Lowest level of a quantum-well structure with 200 meV barriers

In this cross-section the outer rectangles reach to infinity. The inner columns are 6, 4 and 4 nm wide, and the inner rows, from the top, 8 and 3 nm high.

  1   [2]   3    4    5
  6   [7]  [8]  [9]  10
 11  [12] [13]  14   15
 16   17  [18]  19   20

Brackets mark the well material, with V = 0 and effective mass m = 0.1. Elsewhere V = 200 meV and m = 0.1. Bound the lowest level E of −∇·c∇ + V in the plane, where c = (38.1/m) meV·nm², and its binding energy below the continuum of the quantum wells. Then bound the probabilities of some well-occupied rectangles.

Bounds, including those on the binding energy and probabilities, are rounded outwards (lower ones down, upper ones up). Gaps, binding energies and the probabilities' ranges come from the printed bounds.

In meV and nm, c = 381.0 throughout. Motion along any one column or row costs at least that line's one-dimensional lowest level ε.

line | well widths | ε ≥
column 1, 6, 11, 16 | no well | 200
column 2, 7, 12, 17 | unbounded | 0
column 3, 8, 13, 18 | unbounded | 0
column 4, 9, 14, 19 | 8 nm | 32
column 5, 10, 15, 20 | no well | 200
row 1, 2, 3, 4, 5 | 6 nm | 47.6
row 6, 7, 8, 9, 10 | 14 nm | 13.3
row 11, 12, 13, 14, 15 | 10 nm | 22.8
row 16, 17, 18, 19, 20 | 4 nm | 77.2

The outermost lines put the continuum's edge between 47.6462 and 47.6463. With ε as the potential along the other axis, and c throughout, the adiabatic bound is E ≥ 17.3 by columns and 27.4 by rows. Hard walls around a 10×11 nm rectangle give E ≤ 381.0×221π²/12100 ≤ 68.7, too high to show binding.

Hersch's method gives each shared border its own number p, and adds p∫ψ² over that border to the energy on one side and −p∫ψ² on the other, which changes nothing in total. Each rectangle then separates into intervals with these Robin coefficients at their ends (c∂ψ/∂n + pψ = 0), and E is at least the lowest rectangle's level. The table gives each interval's two coefficients and its ground state, with rounded constants and coordinates measured within the rectangle, and adds up the exact levels, each rounded down.

rectangle | x ends: ground state | y ends: ground state | level ≥
1 | (open, −250): exp(0.656x) | (−44, open): exp(−0.115y) | 200 − 164.1 − 5.1 = 30.8
2 | (250, 160): sin(0.333x + 0.47) | (−66, open): exp(−0.173y) | 42.3 − 11.5 = 30.8
3 | (−160, 22): cosh(0.440(4−x) + 0.13) | (−190, open): exp(−0.499y) | 200 − 73.7 − 94.8 = 31.5
4 | (−22, 186): sin(0.222(4−x) + 0.43) | (−266, open): exp(−0.698y) | 200 + 18.8 − 185.8 = 33.0
5 | (−186, open): exp(−0.488x) | (−172, open): exp(−0.451y) | 200 − 90.9 − 77.7 = 31.4
6 | (open, −262): exp(0.688x) | (60, 44): cos(0.169y − 0.75) | 200 − 180.2 + 10.8 = 30.6
7 | (262, 6): sin(0.222x + 0.31) | (50, 66): cos(0.177y − 0.64) | 18.7 + 11.9 = 30.6
8 | (−6, 66): cos(0.174x + 0.091) | (64, 190): sin(0.224(8−y) + 0.42) | 11.4 + 19.1 = 30.5
9 | (−66, 272): sin(0.0816(4−x) + 0.11) | (164, 266): sin(0.275(8−y) + 0.37) | 2.5 + 28.7 = 31.2
10 | (−272, open): exp(−0.714x) | (172, 172): sin(0.261y + 0.52) | 200 − 194.2 + 26.0 = 31.8
11 | (open, −262): exp(0.688x) | (206, −60): sin(0.175y + 0.31) | 200 − 180.2 + 11.6 = 31.4
12 | (262, −20): sin(0.172x + 0.24) | (226, −50): sin(0.227y + 0.37) | 11.2 + 19.6 = 30.8
13 | (20, 186): sin(0.299(4−x) + 0.55) | (110, −64): sinh(0.0858y + 0.31) | 34.0 − 2.9 = 31.1
14 | (−186, 184): cosh(0.488(4−x) + 2.6) | (86, −164): cosh(0.450y + 0.55) | 200 − 90.9 − 77.2 = 31.9
15 | (−184, open): exp(−0.483x) | (144, −172): cosh(0.457y + 1.2) | 200 − 88.9 − 79.6 = 31.5
16 | (open, −148): exp(0.388x) | (open, −206): exp(0.541y) | 200 − 57.5 − 111.4 = 31.1
17 | (148, −116): sinh(0.302x + 1.0) | (open, −226): exp(0.593y) | 200 − 34.9 − 134.1 = 31.0
18 | (116, 238): sin(0.408(4−x) + 0.58) | (open, −110): exp(0.289y) | 63.4 − 31.8 = 31.6
19 | (−238, 208): cosh(0.625(4−x) + 1.3) | (open, −86): exp(0.226y) | 200 − 149.0 − 19.5 = 31.5
20 | (−208, open): exp(−0.546x) | (open, −144): exp(0.378y) | 200 − 113.6 − 54.5 = 31.9

Hence E ≥ 30.5, set by rectangle 8. Subdividing tightens this. Each row below uses the optimal p on its grid for the lower bound, and Rayleigh–Ritz with piecewise biquadratic functions for the upper one. Those end in exponential tails.

parts per inner side | per open side | numbers p | lower | upper | gap/binding | time
1 | 1 | 31 | 30.78 | 32.76 | 12% | 7 ms
2 | 2 | 142 | 31.20 | 31.59 | 2.4% | 30 ms
4 | 4 | 604 | 31.388 | 31.479 | 0.56% | 70 ms
8 | 8 | 2488 | 31.448 | 31.472 | 0.15% | 0.3 s
16 | 17 | 10676 | 31.4649 | 31.4709 | 0.037% | 2.0 s

It binds by 16.1753 to 16.1814 meV (the table divides by the first), where the adiabatic bound allows 20.3 and the certificate 17.2.

Add a potential ±v where the ground state has probability P. As a trial state it gives E(±v) ≤ E ± vP, so with E ≤ 31.4709, Hersch's lower bounds on E(+v) and E(−v) confine P.

place | v | E(+v) ≥ | E(−v) ≥ | proved range of P | best trial state
7 | 2 | 32.1903 | 30.6825 | 35.9% to 39.5% | 37.7%
8 | 2 | 32.0554 | 30.8253 | 29.2% to 32.3% | 30.8%
9 | 2 | 31.6136 | 31.2748 | 7.1% to 9.9% | 8.5%
2 | 2 | 31.5688 | 31.3156 | 4.8% to 7.8% | 6.3%
the barrier | 5 | 31.6277 | 31.2629 | 3.1% to 4.2% | 3.7%